Nine neutrons in the 0k17/2 shell with pairing and a quadrupole force: bounds on the lowest I = 5/2 level

Nine neutrons occupy one j = 17/2 orbit, a finite basis of 18 states. In MeV,
H = −5 n₀ − 0.89 n₂ − 0.65 n₄ − 0.32 n₆ + 0.04 n₈ + 0.35 n₁₀ + 0.5 n₁₂ + 0.37 n₁₄ − 0.21 n₁₆,
where n_J counts the pairs of angular momentum J = 0, 2, …, 16. The pair energies are those of a quadrupole–quadrupole attraction, rounded, with a further 4 MeV of attraction for J = 0. Bound E, the lowest of the 34 levels with total spin I = 5/2.

Bounds are rounded outwards (lower ones down, upper ones up), and the certificate's collected terms down. Gaps and percentages come from the printed numbers.

⟨H⟩ depends only on the mean n_J ≥ 0, so minimizing it under any conditions that every state obeys bounds E from below. There are 9·8/2 = 36 pairs, so E ≥ 36·(−5) = −180. Written as a sum over pairs, I² fixes X = 6 n₂ + 20 n₄ + 42 n₆ + 72 n₈ + 110 n₁₀ + 156 n₁₂ + 210 n₁₄ + 272 n₁₆ at I(I + 1) + 9·7·j(j + 1) = 35/4 + 20349/4 = 5096. These sum rules give −90.26, at n₀ = 587/34 and n₁₆ = 637/34.

The square of the rank-k multipole operator (k = 2, …, 17) can't be negative. Recoupled into pairs, it is G_k = 9 + 2 Σ R_k(J) n_J ≥ 0, with R_k(J) = −18{17/2 17/2 J; 17/2 17/2 k} (a 6j symbol). With v particles unpaired (the seniority), the quasi-spin Casimir gives n₀ = (9 − v)(11 − v)/36. The levels divide into 1 with v = 3, 7 with v = 5, 16 with v = 7 and 10 with v = 9, so n₀ ≤ 4/3.

Of these 17 inequalities the minimum violates nine. Each step imposes the violated one that raises the bound most. Only the closest runners-up are named, and bounds come from the unrounded minima.
1. G₁₇ ≈ 9 − 2 n₀ − 1.4316 n₂ − 0.6507 n₄ − 0.1839 n₆ − 0.0311 n₈ − 0.003 n₁₀ − 0.0001 n₁₂ − 3×10⁻⁶ n₁₄ − 2×10⁻⁸ n₁₆ is −25.5 there. Imposing G₁₇ ≥ 0 gives E ≥ −23.52, at n₀ ≈ 2.94, n₆ ≈ 16.94 and n₁₆ ≈ 16.12. In its place, n₀ ≤ 4/3 would give −25.03, G₃ (which was −33) would give −38.06 and G₇ (which was −34) would give −41.06.
2. Imposing n₀ ≤ 4/3 gives E ≥ −18.06, at n₀ = 4/3, n₄ ≈ 6.39, n₆ ≈ 11.84 and n₁₆ ≈ 16.44. In its place, G₁₅ (which was −7.5) would give −19.66, G₇ (which was −6.9) would give −20.37 and G₄ (which was −12) would give −20.85.
3. G₄ = 9 + (14212 n₀ + 9229 n₂ + 763 n₄ − 5474 n₆ − 5126 n₈ + 935 n₁₀ + 5489 n₁₂ + 440 n₁₄ − 6256 n₁₆)/7106 is −11.2 there. Imposing G₄ ≥ 0 gives E ≥ −13.64, at n₀ = 4/3, n₄ ≈ 7.69, n₆ ≈ 7.22, n₁₂ ≈ 6.33 and n₁₆ ≈ 13.42. In its place, G₆ (which was −10) would give −15.96.
4. G₆ ≈ 9 + 2 n₀ + 0.6347 n₂ − 0.7703 n₄ − 0.4437 n₆ + 0.6201 n₈ + 0.2212 n₁₀ − 0.6705 n₁₂ + 0.518 n₁₄ − 0.7248 n₁₆ is −11.4 there. Imposing G₆ ≥ 0 gives E ≥ −12.22, at n₀ = 4/3, n₄ ≈ 9.53, n₈ ≈ 3.56, n₁₀ ≈ 6.67, n₁₄ ≈ 2.26 and n₁₆ ≈ 12.66. In its place, G₃ (which was −2.8) would give −13.18.
5. G₁₃ ≈ 9 − 2 n₀ + 0.9582 n₂ − 0.6115 n₄ + 0.2747 n₆ + 0.2067 n₈ − 0.6965 n₁₀ − 0.2793 n₁₂ − 0.0258 n₁₄ − 0.0005 n₁₆ is −3.47 there. Imposing G₁₃ ≥ 0 gives E ≥ −12.13, at n₀ = 4/3, n₄ ≈ 9.43, n₈ ≈ 6.14, n₁₀ ≈ 1.55, n₁₂ ≈ 2.38, n₁₄ ≈ 3.25 and n₁₆ ≈ 11.92. In its place, G₈ (which was −2.4) would give −12.14.
6. G₁₁ ≈ 9 − 2 n₀ + 0.9118 n₂ − 0.565 n₄ + 0.3878 n₆ − 0.3473 n₈ + 0.4639 n₁₀ − 0.6766 n₁₂ − 0.2446 n₁₄ − 0.0104 n₁₆ is −2.9 there. Imposing G₁₁ ≥ 0 gives E ≥ −12.10, at n₀ = 4/3, n₄ ≈ 8.90, n₆ ≈ 2.32, n₈ ≈ 3.49, n₁₀ ≈ 2.53, n₁₂ ≈ 1.27, n₁₄ ≈ 4.87 and n₁₆ ≈ 11.28. In its place, G₃ (which was −1.5) would give −12.11.
7. G₃ = 9 − (9044 n₀ + 7091 n₂ + 3241 n₄ − 994 n₆ − 3766 n₈ − 3595 n₁₀ − 329 n₁₂ + 3640 n₁₄ + 1904 n₁₆)/4522 is −3.2 there. Imposing G₃ ≥ 0 gives E ≥ −12.09, at n₀ = 4/3, n₂ ≈ 0.431, n₄ ≈ 8.31, n₆ ≈ 0.725, n₈ ≈ 5.23, n₁₀ ≈ 3.33, n₁₂ ≈ 2.02, n₁₄ ≈ 2.22 and n₁₆ ≈ 12.40.
8. G₅ ≈ 9 − 2 n₀ − 0.983 n₂ + 0.4206 n₄ + 0.8345 n₆ + 0.0042 n₈ − 0.7209 n₁₀ − 0.0181 n₁₂ + 0.707 n₁₄ − 0.9303 n₁₆ is −2.37 there. Imposing G₅ ≥ 0 gives E ≥ −11.74, at n₀ = 4/3, n₂ ≈ 2.18, n₄ ≈ 3.09, n₆ ≈ 5.68, n₈ ≈ 5.00, n₁₂ ≈ 4.88, n₁₄ ≈ 1.66 and n₁₆ ≈ 12.18.
9. G₇ ≈ 9 − 2 n₀ − 0.2706 n₂ + 0.8762 n₄ − 0.1587 n₆ − 0.5775 n₈ + 0.556 n₁₀ − 0.1241 n₁₂ − 0.1484 n₁₄ − 0.4522 n₁₆ is −1.7 there. Imposing G₇ ≥ 0 gives E ≥ −11.69, at n₀ = 4/3, n₂ ≈ 1.441, n₄ ≈ 5.067, n₆ ≈ 3.525, n₈ ≈ 6.068, n₁₂ ≈ 4.591, n₁₄ ≈ 1.875 and n₁₆ ≈ 12.100.
Now all 17 hold, and G₁₇, G₁₃ and G₁₁ are no longer tight. For a certificate, subtract the conditions with rounded multipliers, collect terms, and give all 36 pairs the lowest coefficient:
H ≥ H − 3.996 (4/3 − n₀) − 0.4247 G₄ − 0.1381 G₆ − 0.507 G₃ − 0.2886 G₅ − 0.0349 G₇ − 0.004522 (X − 5096)
≥ 5.1764 − 0.4686 n₀ − 0.4683 n₂ − 0.4683 n₄ − 0.4683 n₆ − 0.4682 n₈ − 0.4483 n₁₀ − 0.4683 n₁₂ − 0.4682 n₁₄ − 0.4683 n₁₆
≥ 5.1764 − 36·0.4686 ≥ −11.70. The unrounded certificate, which isn't printed, proves the stronger −11.69.
Leaving out one group at a time, the linear program falls to −24.46 without the odd-rank G_k, to −17.02 without the even-rank G_k and to −16.37 without seniority.

Trial states in this sector bound E from above. The one of seniority 3, with n_J ≈ 1.33, 1.06, 1.85, 3.50, 4.09, 6.05, 5.16, 6.15, 6.80, gives E ≤ −4.23. One of greatest G₂, with n_J ≈ 0.20, 2.29, 3.14, 4.24, 4.06, 4.12, 3.87, 5.49, 8.60, gives E ≤ −2.67. The best I = 5/2 vector in 1,632 determinants (0.2 s), with n_J ≈ 1.19, 0.97, 2.36, 3.93, 4.11, 5.61, 4.57, 5.69, 7.56, gives E ≤ −4.68. The best vector's excess of 7.02 MeV over −11.70 comes from the certificate's terms (multiplier times value in the unrounded state), led by 0.507·4.73 for G₃ (34%), 0.4247·4.87 for G₄ (29%), 0.1381·6.64 for G₆ (13%), 0.2886·2.82 for G₅ (12%) and 3.996·0.140 for (4/3 − n₀) (8%).

For O of the form a†a†a† (T1) or a†a†a (T2), the three-body terms of O†O + OO† ≥ 0 cancel, which leaves 46 matrix conditions on the n_J, of size ≤ 9. Step 9 violates 30, above all T2 at rank 11/2. That one implies 13 n₀ + 16 n₂ + 13 n₄ + 10 n₆ + 18 n₈ + 16 n₁₀ + 5 n₁₂ + 82 n₁₄ − 69 n₁₆ ≥ 0, where step 9 has −407, and this cut alone gives −10.58. With all 46, a minimum (uncertified) has n_J ≈ 1.33, 1.18, 4.00, 4.13, 3.62, 3.62, 3.84, 4.94, 9.34.
conditions | E ≥ | gap | time
sum rules | −90.26 | 1468% | <1 ms
linear program | −11.69 | 120% | 3 ms
+ T1 | −8.75 | 70% | 20 ms
+ T2 | −8.44 | 64% | 70 ms
Gaps to the upper bound are shares of the 5.83 MeV of binding below 1.15, the mean energy of all states. So −8.44 ≤ E ≤ −4.68 MeV, with the lower bound from the T2 row, whose own certificate isn't printed.

Nearby spins have these numbers of levels, two lower bounds and upper bound.
I | levels | linear program | + T1, T2 | E ≤
1/2 | 11 | −9.06 | −5.79 | −3.10
3/2 | 24 | −11.71 | −8.46 | −4.54
5/2 | 34 | −11.69 | −8.44 | −4.68
7/2 | 43 | −11.65 | −8.42 | −4.68
9/2 | 56 | −11.61 | −8.40 | −4.65
11/2 | 62 | −11.56 | −8.37 | −4.77
13/2 | 69 | −11.50 | −8.33 | −6.62
15/2 | 76 | −11.44 | −8.29 | −6.84
A further trial vector, of unrestricted spin, puts the ground state at or below −9.41. Run on all 40 possible spins, listed or not, the linear program leaves 3/2 ≤ I ≤ 41/2 for it, the least bound among the rest being −9.32 at I = 45/2. Adding T1 and T2 proves that I = 17/2, the least bound among the rest being −9.32 at I = 45/2, where only the linear program was run.